Landau levels with both Rashba and Dresselhaus coupling

An electron in the continuum plane has H = ½π² + 0.4(σ_xπ_y − σ_yπ_x) + ½(σ_xπ_x − σ_yπ_y) − 0.05σ_z, with π = p + 0.25(−y, x) for a field B = 0.5, Pauli matrices σ and ħ = m = e = 1. With n the Landau index, the parity (−1)ⁿσ_z is conserved. Enclose E, the second Landau level of parity −1.

Bounds, including intermediate ones, are rounded outwards (lower ones down, upper ones up). Relative gaps and percentages come from the printed numbers.

The state (n, σ_z) has energy ½(n + ½) − 0.05σ_z. The Rashba term joins (n, ↑) to (n + 1, ↓), with the squared element 2·0.5·0.4²(n + 1) = 0.16(n + 1). The Dresselhaus term joins (n, ↓) to (n + 1, ↑), with 0.25(n + 1). The sector is a chain with energies aᵢ and bonds bᵢ from i to i + 1:
i | n, spin | aᵢ | bᵢ²
0 | 0, ↓ | 0.3 | 0.25
1 | 1, ↑ | 0.7 | 0.32
2 | 2, ↓ | 1.3 | 0.75
3 | 3, ↑ | 1.7 | 0.64
4 | 4, ↓ | 2.3 | 1.25
5 | 5, ↑ | 2.7 | 0.96
6 | 6, ↓ | 3.3 | 1.75
7 | 7, ↑ | 3.7 | 1.28
8 | 8, ↓ | 4.3 | 2.25
9 | 9, ↑ | 4.7 | 1.6
10 | 10, ↓ | 5.3 | 2.75
11 | 11, ↑ | 5.7 | 1.92

Cutting the chain gives upper bounds. For lower bounds, Cauchy–Schwarz trades each bond b of the tail for shifts −w and −b²/w of its two sites. If the tail then stays above ε, there are at most as many levels below ε as negative pivots dᵢ = aᵢ − ε − bᵢ²/dᵢ₊₁.

Keep 5 sites, with w alternating between 0.65 and 0.42 from b₄ on. Site 5 becomes 2.7 − 0.42 − 1.25/0.65 ≥ 0.356, and site 6 becomes 3.3 − 0.65 − 0.96/0.42 ≥ 0.364. Every two sites these rise by 0.23 and 0.24. At ε = 0.354:
  d₄ = 1.946 − 0.65 ≈ 1.296
  d₃ = 1.346 − 0.64/1.296 ≈ 0.8522
  d₂ = 0.946 − 0.75/0.8522 ≈ 0.0659
  d₁ = 0.346 − 0.32/0.0659 ≈ −4.51
  d₀ = −0.054 + 0.25/4.51 ≈ 0.0014
With one negative pivot, E ≥ 0.354. The plain cut at ε = 0.403 has
  d₄ = 1.897
  d₃ = 1.297 − 0.64/1.897 ≈ 0.959625
  d₂ = 0.897 − 0.75/0.959625 ≈ 0.11544
  d₁ = 0.297 − 0.32/0.11544 ≈ −2.475
  d₀ = −0.103 + 0.25/2.475 ≈ −0.0020
With two negative pivots, E ≤ 0.403.

Keep 10 sites, with w alternating between 0.37 and 0.56 from b₉ on. Site 10 becomes 5.3 − 0.56 − 1.6/0.37 ≥ 0.4156756, and site 11 becomes 5.7 − 0.37 − 2.75/0.56 ≥ 0.4192857. Every two sites these rise by 0.14 and 0.11. At ε = 0.3549778:
  d₉ = 4.3450222 − 0.37 ≈ 3.9750222
  d₈ = 3.9450222 − 2.25/3.9750222 ≈ 3.378987625
  d₇ = 3.3450222 − 1.28/3.378987625 ≈ 2.966210514
  d₆ = 2.9450222 − 1.75/2.966210514 ≈ 2.355043845
  d₅ = 2.3450222 − 0.96/2.355043845 ≈ 1.9373864772
  d₄ = 1.9450222 − 1.25/1.9373864772 ≈ 1.2998231059
  d₃ = 1.3450222 − 0.64/1.2998231059 ≈ 0.8526475091
  d₂ = 0.9450222 − 0.75/0.8526475091 ≈ 0.0654090046
  d₁ = 0.3450222 − 0.32/0.0654090046 ≈ −4.5472706
  d₀ = −0.0549778 + 0.25/4.5472706 ≈ 0.00000023
With one negative pivot, E ≥ 0.3549778. The plain cut at ε = 0.3549844 has
  d₉ = 4.3450156
  d₈ = 3.9450156 − 2.25/4.3450156 ≈ 3.4271808654
  d₇ = 3.3450156 − 1.28/3.4271808654 ≈ 2.97153078835
  d₆ = 2.9450156 − 1.75/2.97153078835 ≈ 2.35609355118
  d₅ = 2.3450156 − 0.96/2.35609355118 ≈ 1.93756149041
  d₄ = 1.9450156 − 1.25/1.93756149041 ≈ 1.299874785
  d₃ = 1.3450156 − 0.64/1.299874785 ≈ 0.852660484
  d₂ = 0.9450156 − 0.75/0.852660484 ≈ 0.06541579
  d₁ = 0.3450156 − 0.32/0.06541579 ≈ −4.5467697
  d₀ = −0.0549844 + 0.25/4.5467697 ≈ −0.00000031
With two negative pivots, E ≤ 0.3549844.

In exact arithmetic, with gaps relative to the cyclotron energy 0.5:
sites | first w | lower | upper | relative gap | seconds
2 | 0.63 | 0.05 | 1.04 | 2.0 | 0.03
3 | 0.99 | 0.30 | 0.73 | 0.86 | 0.03
4 | 0.51 | 0.34 | 0.49 | 0.30 | 0.03
5 | 0.65 | 0.354 | 0.403 | 0.098 | 0.04
6 | 0.41 | 0.354 | 0.367 | 0.026 | 0.04
8 | 0.38 | 0.35497 | 0.35538 | 8.2e-4 | 0.04
10 | 0.37 | 0.3549778 | 0.3549844 | 1.3e-5 | 0.04
12 | 0.36 | 0.354977982 | 0.354978042 | 1.2e-7 | 0.04
15 | 0.54 | 0.35497798328 | 0.35497798332 | 8.0e-11 | 0.04

The eigenstate's weights on sites 0 to 9 are about 0.2989, 0.0036, 0.2703, 0.2789, 0.1056, 0.0352, 0.0061, 0.0012, 1.4e-4 and 1.9e-5 (uncertified). They give ⟨σ_z⟩ ≈ −0.362. Second-order perturbation theory from site 1 gives 0.7 + 0.25/0.4 − 0.32/0.6 ≈ 0.792, which is above the best upper bound by 87% of 0.5.

The first three levels of each parity:
parity | level | lower | upper
+1 | 1 | −0.14905 | −0.14904
+1 | 2 | 0.31962 | 0.31963
+1 | 3 | 0.79704 | 0.79705
−1 | 1 | −0.16492 | −0.16491
−1 | 2 | 0.35497 | 0.35498
−1 | 3 | 0.88875 | 0.88876
The ground level has parity −1, and the first gap lies between 0.01586 and 0.01588, against 0.1 without spin–orbit coupling.